Casimir bounds for Cr₈Ni₆ as an elongated hexagonal bipyramid

Sites 1…6, 13, 14 are Cr³⁺ (s = 3/2); sites 7…12 are Ni²⁺ (s = 1). H = Σ J Sᵢ·Sⱼ over 30 bonds (model values, cm⁻¹):
J = 8 on 1–7, 2–8, 3–9, 4–10, 5–11, 6–12, 7–14, 8–14, 9–14, 10–14, 11–14, 12–14
J = 4 on the path 1–2–…–6, the path 7–8–…–12, 1–6, 1–13, 2–13, 3–13, 4–13, 5–13, 6–13, 7–12
Bound E₀, the lowest of its 4.8×10⁷ energies, by splitting H into solvable pieces.

Bounds are rounded outwards (lower ones down, upper ones up). Gaps, the slack and its shares come from the printed numbers.

If H is a sum of pieces, E₀ is at least the sum of their lowest eigenvalues. S(A) sums the spins on the sites A, so S(A)² = Σ s(s+1) + 2Σ Sᵢ·Sⱼ. Two such spins of sizes a and b, coupled to c (written a ⊗ b → c), have S(A)·S(B) = [c(c+1) − a(a+1) − b(b+1)]/2. Images are under the 12 symmetries generated by (2 6)(3 5)(8 12)(9 11) and (1 2 3 4 5 6)(7 8 9 10 11 12).

Minimizing each bond, E₀ ≥ −12×4×(3/2)×(3/2 + 1) − 12×8×1×(3/2 + 1) − 6×4×1×(1 + 1) = −468. That would need S₁₃·S(1…6) = −6×3.75 = −22.5, below its minimum −15.

A star is a site with some of its neighbours. A linear program shares the couplings among stars:
  2 S₁₃·S(1…6) ≥ −2×(3/2)×(9 + 1) = −30
  2 S₁₄·S(7…12) ≥ −2×(3/2)×(6 + 1) = −21
  2 S₁·S(2,6,7,13) ≥ −2×(3/2)×(11/2 + 1) = −19.5 [6 images]
  2 S₇·S(1,8,12,14) ≥ −2×1×(5 + 1) = −12 [6 images]
  4 S₇·S(1,14) ≥ −4×1×(3 + 1) = −16; likewise S₈·S(2,14), S₉·S(3,14), S₁₀·S(4,14), S₁₁·S(5,14) and S₁₂·S(6,14)
Pairs in several pieces get their full J: 2×2 = 4 on 1–2, 1–13, 7–8; 4 + 2×2 = 8 on 1–7, 7–14 (and pairs equivalent by symmetry). So E₀ ≥ −30 − 21 − 6×19.5 − 6×12 − 6×16 = −336. No weights do better: ⟨Sᵢ·Sⱼ⟩ = −2.5 on 1–2, 1–13; −2.25 on 1–7; −1 on 7–8; −1.75 on 7–14 (and images) obeys all such inequalities at this energy. But it makes S(1,2,13)² = 11.25 + 2×(−3×2.5) = −3.75, below its minimum 0.75.

Adding triangles:
  S₁·S(2,6,7) ≥ −(3/2)×(4 + 1) = −7.5; likewise S₂·S(1,3,8), S₃·S(2,4,9), S₄·S(3,5,10), S₅·S(4,6,11) and S₆·S(1,5,12)
  S(1,2,13)² ≥ (1/2)×(3/2) = 0.75; likewise S(1,6,13)², S(2,3,13)², S(3,4,13)², S(4,5,13)² and S(5,6,13)²
  2 S(7,8,14)² ≥ 2×(1/2)×(3/2) = 1.5; likewise S(7,12,14)², S(8,9,14)², S(9,10,14)², S(10,11,14)² and S(11,12,14)²
  7 S₁·S₇ ≥ −7×1×(3/2 + 1) = −17.5; likewise S₂·S₈, S₃·S₉, S₄·S₁₀, S₅·S₁₁ and S₆·S₁₂
Pairs in several pieces get their full J: 2 + 2×1 = 4 on 1–2; 7 + 1 = 8 on 1–7; 2×2 = 4 on 1–13; 2×4 = 8 on 7–14 (and pairs equivalent by symmetry). Subtract the squares' s(s+1) terms, 30×3.75 + 24×2 = 160.5. So E₀ ≥ −6×7.5 + 6×0.75 + 6×1.5 − 6×17.5 − 160.5 = −297. Bicliques such as S(1,3)·S(2,13) gain nothing.

S(A)², S(B)² and S(A)·S(B) commute, so mixed pieces are solvable too, bonded or not:
  (17/10) S₁·S(2,6,7,13) + (3/10) S(2,6,7,13)² is least at 3/2 ⊗ 7/2 → 2: (17/10)×(−27/4) + (3/10)×(63/4) = −27/4 [6 images]
  −(1/20) S(1,7)·S(3,8,9) + (1/40) S(1,7)² + (1/40) S(3,8,9)² is least at 1/2 ⊗ 1/2 → 1: −(1/20)×(1/4) + (1/40)×(3/4) + (1/40)×(3/4) = 1/40 [12 images]
  −(3/10) S(1,7)·S(8,12,14) + (9/20) S(1,7)² + (1/20) S(8,12,14)² is least at 1/2 ⊗ 3/2 → 2: −(3/10)×(3/4) + (9/20)×(3/4) + (1/20)×(15/4) = 3/10 [6 images]
  −(3/10) S₇·S(2,6,8,13) + (1/20) S(2,6,8,13)² is least at 1 ⊗ 5/2 → 7/2: −(3/10)×(5/2) + (1/20)×(35/4) = −5/16 [12 images]
  −(1/2) S(7,14)·S(1,2,6) + (9/20) S(7,14)² + (3/40) S(1,2,6)² is least at 5/2 ⊗ 9/2 → 7: −(1/2)×(45/4) + (9/20)×(35/4) + (3/40)×(99/4) = 27/160 [6 images]
  (3/20) S(1,3)·S(2,13) − (17/40) S(1,3)² + (3/20) S(2,13)² is least at 3 ⊗ 2 → 1: (3/20)×(−8) − (17/40)×12 + (3/20)×6 = −27/5 [6 images]
  (27/10) S₇·S(1,8,14) + (9/20) S(1,8,14)² is least at 1 ⊗ 3 → 2: (27/10)×(−4) + (9/20)×12 = −27/5 [12 images]
  −(1/10) S₇·S(2,8,13) + (1/40) S(2,8,13)² is least at 1 ⊗ 2 → 3: −(1/10)×2 + (1/40)×6 = −1/20 [12 images]
  −(1/10) S₇·S₁₃ ≥ −(1/10)×1×(3/2) = −3/20; likewise S₈·S₁₃, S₉·S₁₃, S₁₀·S₁₃, S₁₁·S₁₃ and S₁₂·S₁₃
Pairs in several pieces get their full J: 2×17/10 + 4×3/20 = 4 on 1–2; 3/5 + 3/20 + 2×1/10 − 2×1/20 − 17/20 = 0 on 1–3; 2×27/10 + 17/10 + 9/10 + 2×1/10 + 6×1/20 − 1/2 = 8 on 1–7; 9/10 + 3/5 + 1/20 − 1/20 − 1/10 − 3×3/10 − 1/2 = 0 on 1–8; 1/10 − 2×1/20 = 0 on 1–9, 7–9; 17/10 + 2×3/5 + 3/10 + 2×3/20 + 4×1/10 + 2×1/20 = 4 on 1–13; 2×9/10 − 3/10 − 3×1/2 = 0 on 1–14; 2×27/10 + 2×1/20 − 2×1/20 − 2×1/10 − 4×3/10 = 4 on 7–8; 3/5 + 2×1/10 + 2×1/20 − 3×1/10 − 2×3/10 = 0 on 7–13; 2×27/10 + 3×9/10 + 2×1/10 − 3/10 = 8 on 7–14 (and pairs equivalent by symmetry). Subtract the squares' s(s+1) terms, (459/20)×(15/4) + 15×2 = 1857/16. So E₀ ≥ −6×27/4 + 12×1/40 + 6×3/10 − 12×5/16 + 6×27/160 − 6×27/5 − 12×27/5 − 12×1/20 − 6×3/20 − 1857/16 = −2559/10.

Any state's mean energy bounds E₀ from above. A collinear state with 2, 4, 6, 7, 9, 11 down frustrates 1–13, 3–13, 5–13, 8–14, 10–14, 12–14 and gives −9×12 − 9×9 − 6×4 + 3×9 + 3×12 = −150. In a coupled state Sᵢ acts as gᵢS(A) (projection theorem), with g = 1 at first. Joining A to B adds the energy K times the product S(A)·S(B), where K = Σ J gᵢgⱼ over the bonds between them:
  Align S(2,4) to 3: g = 1/2.
  Align S(8,10,12) to 3: g = 1/3.
  S₃ with S₉, 3/2 ⊗ 1 → 1/2: product (0.75 − 3.75 − 2)/2 = −2.5, K = 8, energy −20; g scales by (3.75 − 2.5)/0.75 = 5/3 and −2/3.
  S₁ with S₇, 3/2 ⊗ 1 → 1/2: product (0.75 − 3.75 − 2)/2 = −2.5, K = 8, energy −20; g scales by (3.75 − 2.5)/0.75 = 5/3 and −2/3.
  S(2,4) with S(3,9), 3 ⊗ 1/2 → 5/2: product (8.75 − 12 − 0.75)/2 = −2, K = 2×4×(1/2)×(5/3) = 20/3, energy −40/3; g scales by (12 − 2)/8.75 = 8/7 and −1/7.
  S(2,3,4,9) with S₆, 5/2 ⊗ 3/2 → 4: product (20 − 8.75 − 3.75)/2 = 3.75, K = 0, energy 0; g scales by (8.75 + 3.75)/20 = 5/8 and 3/8.
  S₅ with S₁₁, 3/2 ⊗ 1 → 1/2: product (0.75 − 3.75 − 2)/2 = −2.5, K = 8, energy −20; g scales by (3.75 − 2.5)/0.75 = 5/3 and −2/3.
  S(1,7) with S(2,3,4,6,9), 1/2 ⊗ 4 → 7/2: product (15.75 − 0.75 − 20)/2 = −2.5, K = 4×(5/14)×(5/3) + 4×(3/8)×(5/3) = 205/42, energy −1025/84; g scales by (0.75 − 2.5)/15.75 = −1/9 and 10/9.
  S(1,2,3,4,6,7,9) with S(5,11), 7/2 ⊗ 1/2 → 3: product (12 − 15.75 − 0.75)/2 = −2.25, K = 4×(25/63)×(5/3) + 4×(5/12)×(5/3) = 1025/189, energy −1025/84; g scales by (15.75 − 2.25)/12 = 9/8 and −1/8.
  S(1…7,9,11) with S₁₃, 3 ⊗ 3/2 → 3/2: product (3.75 − 12 − 3.75)/2 = −6, K = 2×4×(−5/24) + 2×4×(25/56) + 4×(−125/672) + 4×(15/32) = 85/28, energy −255/14; g scales by (12 − 6)/3.75 = 8/5 and −3/5.
  S(1…7,9,11,13) with S₁₄, 3/2 ⊗ 3/2 → 3: product (12 − 3.75 − 3.75)/2 = 2.25, K = 2×8×(2/15) + 8×(5/42) = 108/35, energy 243/35; g scales by 1/2 and 1/2.
  S(1…7,9,11,13,14) with S(8,10,12), 3 ⊗ 3 → 0: product (0 − 12 − 12)/2 = −12, K = 2×8×(1/3)×(5/14) + 8×(1/3)×(3/8) + 4×4×(1/15)×(1/3) + 2×4×(5/84)×(1/3) + 3×8×(1/3)×(1/2) = 779/105, energy −3116/35.
So E₀ ≤ −3×20 − 40/3 − 2×1025/84 − 255/14 + 243/35 − 3116/35 < −198.03, with S = 0.

method | certified E₀ | relative gap to −224.71
30 bonds | ≥ −468.00 | 108%
+ 246 stars | ≥ −336.00 | 50%
+ 12 triangles | ≥ −297.00 | 32%
+ 18 bicliques | ≥ −297.00 | 32%
78 pieces as above | ≥ −255.90 | 14%
best mixed pieces found on pairs, ≤ 6 connected sites, stars or bicliques (0.3 s) | ≥ −250.84 | 12%
SDP, ⟨O†O⟩ ≥ 0 for O linear in the spins (15 moments, <0.1 s) | ≥ −319.05 | 42%
SDP, O quadratic (444 moments, 0.6 s) | ≥ −231.80 | 3.2%
collinear | ≤ −150.00 | 33%
coupled | ≤ −198.03 | 12%
matrix-product state (80 multiplets kept, S = 0, 4 s) | ≤ −224.71 | 0

Uncertified ⟨Sᵢ·Sⱼ⟩, averaged over images, in the matrix-product state (coupled state in brackets): −1.85 (−1.57) on 1–2, −1.99 (−1.98) on 1–7, −1.04 (−0.76) on 1–13, −0.40 (−0.26) on 7–8, −1.05 (−0.86) on 7–14. The last split's slack, −224.71 + 255.9 = 31.19, divides among its pieces by how far their means in that state (from unrounded correlations) exceed their minima:
piece | mean | minimum | share with images
2.7 S₇·S(1,8,14) + 0.45 S(1,8,14)² | −4.58 | −5.4 | 32%
−0.5 S(7,14)·S(1,2,6) + 0.45 S(7,14)² + 0.075 S(1,2,6)² | 1.3 | 27/160 | 22%
−0.3 S(1,7)·S(8,12,14) + 0.45 S(1,7)² + 0.05 S(8,12,14)² | 0.92 | 0.3 | 12%
1.7 S₁·S(2,6,7,13) + 0.3 S(2,6,7,13)² | −6.15 | −6.75 | 12%
0.15 S(1,3)·S(2,13) − 0.425 S(1,3)² + 0.15 S(2,13)² | −4.88 | −5.4 | 10%
−0.3 S₇·S(2,6,8,13) + 0.05 S(2,6,8,13)² | −0.18 | −0.3125 | 5%
−0.05 S(1,7)·S(3,8,9) + 0.025 S(1,7)² + 0.025 S(3,8,9)² | 0.13 | 0.025 | 4%
−0.1 S₇·S(2,8,13) + 0.025 S(2,8,13)² | 0.01 | −0.05 | 2%
−0.1 S₇·S₁₃ | −0.07 | −0.15 | 2%
Rounding makes the shares total 101%.